Sobolev-type inequalities for a linear-plus-cubic potential in three dimensions

(a) A particle in three dimensions has H = −∇² + V with V = 4r³ + 4r (ħ²/2m = 1). E₀ is its lowest energy with angular momentum ℓ = 1. Bound E₀ from below by integrals over the classically allowed region.
(b) As in (a), with ℓ = 2.

Bounds are rounded outwards (lower ones down, upper ones up), and integrals are rounded up. Gaps and percentages come from the rounded numbers as printed.

(a) Writing ψ = rYf(r), with Y a spherical harmonic, makes f a radial function in 5 dimensions, with ∇²f = f″ + 4f′/r and weight r⁴.

On the line, a well −v binds with energy at most κ², where κ^(2p − 1) = Cₚ∫vᵖ, C₁ = 1/2, C₂ = 3/16 and C₃ = 5/36 (Keller's sharp form of Sobolev's inequality). In the variable ln r, H ≥ μ says that the well r²(μ − V) binds with κ ≤ 3/2. V increases, so for μ = V(R) it is enough that Cₚ∫r^(2p − 1)(μ − V)ᵖ dr over (0, R) is at most (3/2)^(2p − 1).

With r = Rs, μ − V = a(1 − s³) + b(1 − s), where a = 4R³ and b = 4R. Let Iₚ = ∫r^(2p − 1)(μ − V)ᵖ over (0, R).

I₁ = R²(3a/10 + b/6) = 6R⁵/5 + 2R³/3. At R = 1.1, with each term rounded up, that is at most 1.933 + 0.888 = 2.821, within the allowed 3, so E₀ ≥ 4·1.1³ + 4·1.1 = 2431/250 > 9.72.

I₂ = R⁴(9a²/140 + 9ab/140 + b²/60) = 36R¹⁰/35 + 36R⁸/35 + 4R⁶/15. At R = 1.255, with each term rounded up, that is at most 9.97 + 6.33 + 1.05 = 17.35, within the allowed 18, so E₀ ≥ 4·1.255³ + 4·1.255 > 12.92.

I₃ = R⁶(a³/60 + 131a²b/5460 + 109ab²/9240 + b³/504) = 16R¹⁵/15 + 2096R¹³/1365 + 872R¹¹/1155 + 8R⁹/63. At R = 1.22, with each term rounded up, that is at most 21.06 + 20.37 + 6.73 + 0.77 = 48.93, within the allowed 2187/40, so E₀ ≥ 4·1.22³ + 4·1.22 > 12.14.

Upper bound. The mean energy of any trial state is at least E₀. The state f = e^(−a²r²/2) has ⟨rⁿ⁺²⟩/⟨rⁿ⟩ = (n + 5)/(2a²) and ⟨r⟩ = 8/(3√π·a), and kinetic energy 5a²/2. So ⟨H⟩ = 5a²/2 + 32/(√π·a³) + 32/(3√π·a), which has a minimum near a = 1.70, and a = 17/10 gives E₀ ≤ 289/40 + 32000/(4913√π) + 320/(51√π) < 14.44.

So 12.92 ≤ E₀ ≤ 14.44, a gap of 11% of the height above the bottom of the well. Numerically (uncertified) E₀ ≈ 14.432. On the same scale the lower bounds 9.72, 12.92 and 12.14 miss it by 33%, 10% and 16%, and the upper by 0.055%.

(b) Writing ψ = r²Yf(r), with Y a spherical harmonic, makes f a radial function in 7 dimensions, with ∇²f = f″ + 6f′/r and weight r⁶.

In the variable ln r, H ≥ μ says that the well r²(μ − V) binds with κ ≤ 5/2. V increases, so for μ = V(R) it is enough that Cₚ∫r^(2p − 1)(μ − V)ᵖ dr over (0, R) is at most (5/2)^(2p − 1).

With r = Rs, μ − V = a(1 − s³) + b(1 − s), where a = 4R³ and b = 4R.

I₁ = R²(3a/10 + b/6) = 6R⁵/5 + 2R³/3. At R = 1.25, with each term rounded up, that is at most 3.663 + 1.303 = 4.966, within the allowed 5, so E₀ ≥ 4·1.25³ + 4·1.25 = 205/16 > 12.812.

I₂ = R⁴(9a²/140 + 9ab/140 + b²/60) = 36R¹⁰/35 + 36R⁸/35 + 4R⁶/15. At R = 1.485, with each term rounded up, that is at most 53.65 + 24.33 + 2.86 = 80.84, within the allowed 250/3, so E₀ ≥ 4·1.485³ + 4·1.485 > 19.039.

I₃ = R⁶(a³/60 + 131a²b/5460 + 109ab²/9240 + b³/504) = 16R¹⁵/15 + 2096R¹³/1365 + 872R¹¹/1155 + 8R⁹/63. At R = 1.48, with each term rounded up, that is at most 382 + 251 + 56.4 + 4.4 = 693.8, within the allowed 5625/8, so E₀ ≥ 4·1.48³ + 4·1.48 > 18.887.

Upper bound. The state f = e^(−a²r²/2) has ⟨rⁿ⁺²⟩/⟨rⁿ⟩ = (n + 7)/(2a²) and ⟨r⟩ = 16/(5√π·a), and kinetic energy 7a²/2. So ⟨H⟩ = 7a²/2 + 256/(5√π·a³) + 64/(5√π·a), which has a minimum near a = 1.73, and a = 7/4 gives E₀ ≤ 343/32 + 16384/(1715√π) + 256/(35√π) < 20.236.

So 19.039 ≤ E₀ ≤ 20.236, a gap of 5.9% of the height above the bottom of the well. Numerically (uncertified) E₀ ≈ 20.2165. On the same scale the lower bounds 12.812, 19.039 and 18.887 miss it by 37%, 5.8% and 6.6%, and the upper by 0.096%.